Exact dimer ground states of a spin-1 chain with one dimer per cell

Each cell n ∈ ℤ has spins aₙ and bₙ of length 1 (ħ = 1), in that order. With Tₙ = aₙ + bₙ,

H = D + λV, D = Σₙ 0.5 Tₙ², V = Σₙ [bₙ·Tₙ₊₂ + 2 aₙ₊₁·Tₙ].

Singlets on these dimers have energy 0. Bracket the range −λ₋ ≤ λ ≤ λ₊ in which no state is lower.

Bounds are rounded outwards (lower ones down, upper ones up). Percentages come from the printed bounds.

If C is a spin, or a sum of spins, outside a dimer of total spin T, and has length at most ℓ, then −r T²/2 ≤ C·T ≤ ℓ T²/2, with r = 1 for ℓ = ½ and ℓ + 1 otherwise, the triplet being the worst case. H ≥ 0 as long as each dimer's term in D pays for its terms in λV.

For λ > 0, the terms of V, grouped by dimer, obey (bₙ₋₂ + aₙ₊₁)·Tₙ + aₙ₊₁·Tₙ ≥ −(3 + 2) Tₙ²/2, so λ₊ ≥ 1/5. H is also the sum of the translates of

0.275 T₂² + 0.225 T₃² + λ[b₁·T₃ + 2 a₃·T₂],

which on b₁…b₃ first turns negative at |λ| = 0.2145 for total spin 0, 0.2154 for 1, 0.2704 for 2 and 0.3694 for 3 (and no sooner for any other), so λ₊ ≥ 0.214.

Any state with ⟨λV⟩ < 0 wins once |λ| > ⟨D⟩/|⟨V⟩|. Trial states that gained little or nothing are left out. As a product state that repeats every cell, couple b₁ with a₂ to a singlet, so that ⟨b₁·a₂⟩ = −2. Per cell this has ⟨D⟩ = 2 and ⟨V⟩ = −4, so λ₊ ≤ 1/2. The best state of a finite run, with singlets elsewhere, gives λ₊ ≤ 0.4065 on a₁…b₃ (total spin 1) and 0.3526 on a₁…b₄ (0). Matrix-product states of bond dimension χ give λ₊ ≤ 0.6724/1.9574 ≤ 0.3436 (χ = 4), 0.6256/1.9934 ≤ 0.3139 (χ = 8), 0.5539/1.8088 ≤ 0.3063 (χ = 16) and 0.5667/1.8625 ≤ 0.3043 (χ = 32). The shares printed above for b₁…b₃ are rounded, so its optimized bound below is higher. Sharing each term among its copies in a cluster, equally or optimally, gives these lower bounds on λ₊:

best cluster tried of each length | equal shares | optimized | short of 0.3043 by | time
b₁…b₃ | 0.211 | 0.215 | 29% | 0.04 s
b₁…a₄ | 0.166 | 0.243 | 20% | 0.08 s
b₁…b₄ | 0.203 | 0.252 | 17% | 0.4 s
a₁…b₄ | 0.239 | 0.258 | 15% | 4 s

So 0.258 ≤ λ₊ ≤ 0.3043. The lower bound comes from the row a₁…b₄, and the upper from the state with χ = 32, by separate certificates that are not printed.

For λ < 0, the terms of −V, grouped by dimer, obey −(bₙ₋₂ + aₙ₊₁)·Tₙ − aₙ₊₁·Tₙ ≥ −(2 + 1) Tₙ²/2, so λ₋ ≥ 1/3. H is also the sum of the translates of

(1/6) T₁² + (1/6) T₂² + (1/6) T₃² + λ[b₁·T₃ + a₂·T₁ + a₃·T₂],

which on a₁…b₃ first turns negative at |λ| = 0.3819 for total spin 1, 0.3782 for 2, 0.4011 for 3 and 0.4492 for 4 (and no sooner for any other), so λ₋ ≥ 0.378.

As a product state that repeats every cell, point a₁, b₁ up. Per cell this has ⟨D⟩ = 3 and ⟨V⟩ = 6, so λ₋ ≤ 1/2. Matrix-product states give λ₋ ≤ 1.2494/2.8097 ≤ 0.4447 (χ = 8), 0.8294/1.9570 ≤ 0.4239 (χ = 16) and 0.8081/1.9405 ≤ 0.4165 (χ = 32). Clusters give these lower bounds on λ₋:

best cluster tried of each length | equal shares | optimized | short of 0.4165 by | time
b₁…b₃ | 0.303 | 0.339 | 19% | 0.04 s
a₁…b₃ | 0.378 | 0.378 | 9.2% | 0.06 s
a₁…a₄ | 0.265 | 0.378 | 9.2% | 0.4 s
a₁…b₄ | 0.328 | 0.385 | 7.6% | 3 s

So 0.385 ≤ λ₋ ≤ 0.4165. The lower bound comes from the row a₁…b₄, and the upper from the state with χ = 32, by separate certificates that are not printed.